A one-dimensional complex ABC with contact forces

The real line holds one particle A of mass 1 and charge −1, one particle B of mass 2 and charge −1 and one particle C of mass 4 and charge 6. H = Σpᵢ²/2mᵢ + Σgᵢⱼδ(xᵢ − xⱼ) over three pairs (ħ = 1), with the charges' products g(AB) = 1, g(AC) = −6 and g(BC) = −6. Is ABC stable, and where is the bottom E of its spectrum?

Decimal bounds, including those on the margin of stability, are rounded outwards (lower ones down, upper ones up). Percentages come from the printed bounds.

A pair of reduced mass μ has the cusp exp(−κ|x|), with κ = −μg: κ(AB) = −1 × 2/3 = −2/3, κ(AC) = 6 × 4/5 = 24/5 and κ(BC) = 6 × 4/3 = 8. So AC is bound at −½ × 24/5 × 6 = −72/5 and BC is bound at −½ × 8 × 6 = −24.

Hall–Post: the internal kinetic energy is the sum of the pairs' relative ones with weights (mᵢ + mⱼ)/7, and each weight divides that pair's energy. Dropping the AB repulsion leaves E ≥ −(72/5)/(5/7) − 24/(6/7) = −1204/25 = −48.1600.

Barta: E is at least the least Hψ/ψ of any positive ψ. The product ψ of the three cusps cancels every δ, and decays in each gap at the rate a = Σκ of the pairs spanning it. With vᵢ = −∂ᵢ ln ψ/mᵢ, the three orderings up to reflection have
ordering | a | v | Hψ/ψ = −Σ½mv² | probability
ABC | 62/15, 64/5 | −62/15, −13/3, 16/5 | −1922/225 − 169/9 − 512/25 = −239/5 | 55/182
ACB | 62/15, 22/3 | −62/15, −4/5, 11/3 | −1922/225 − 32/25 − 121/9 = −349/15 | 48/91
BAC | 22/3, 64/5 | −11/3, −82/15, 16/5 | −121/9 − 3362/225 − 512/25 = −733/15 | 31/182
The least value, in BAC, proves E ≥ −733/15 ≥ −48.8667. The probabilities go as 1/Πa, and averaging gives E ≤ −6833/195 ≤ −35.0410.

The v need not be a gradient. Squaring ∂ᵢ + mᵢvᵢ proves E ≥ −max Σ½mv² whenever the separation speeds of two neighbours, before and after their exchange, add up to at least −2g: −2 for AB, 12 for AC and 12 for BC. The optimum rounds to this, with v reversed and negated in mirror images.
ordering | v | Σ½mv²
ABC | −3.62, −3.76, 2.79 | 36.258
ACB | −5.3, −0.93, 4.52 | 36.2052
BAC | −3.03, −4.89, 2.74 | 36.15215
In ACB, for instance, AC has 4.37 + 7.63 = 12 with CAB and CB has 5.45 + 6.55 = 12 with ABC. Hence E ≥ −36.258.

For an upper bound, let the rate in a gap depend freely on the two groups that it separates: a = 4.6 for A–BC, 8 for B–AC and 12.1 for C–AB.
ordering | probability | v | Σ½mv² | contacts Σga
ABC | 0.3239 | −4.6, −3.75, 3.025 | 42.94 | 4.6 − 72.6 = −68
ACB | 0.4899 | −4.6, −0.85, 4 | 28.03 | −27.6 − 48 = −75.6
BAC | 0.1862 | −4, −4.1, 3.025 | 42.71 | 8 − 72.6 = −64.6
The unrounded entries give E ≤ −35.4987, and sums of 3, 8 and 24 such functions give −35.6111, −35.7322 and −35.7564 (0.68 s).

Against E ≤ −35.7564, relative gaps are 35% for Hall–Post, 37% for Barta and 1.3% for the unrounded v, whose bound is −36.2127 (70 ms). Dropping the AB repulsion lowers that to −39.023. Uncertified, the optimum's multipliers (and the trial state) give probability 0.436 (0.471) to ACB, 0.353 (0.337) to ABC and 0.211 (0.192) to BAC, while ⟨δ⟩ is 2.56 (2.82) for AB, 4.62 (4.53) for AC and 7.88 (7.86) for BC.

Thresholds are −24 for A + BC, −72/5 for B + AC and 0 for C + AB. So ABC is stable, by at least 11.7564 and at most 12.2127, against A + BC.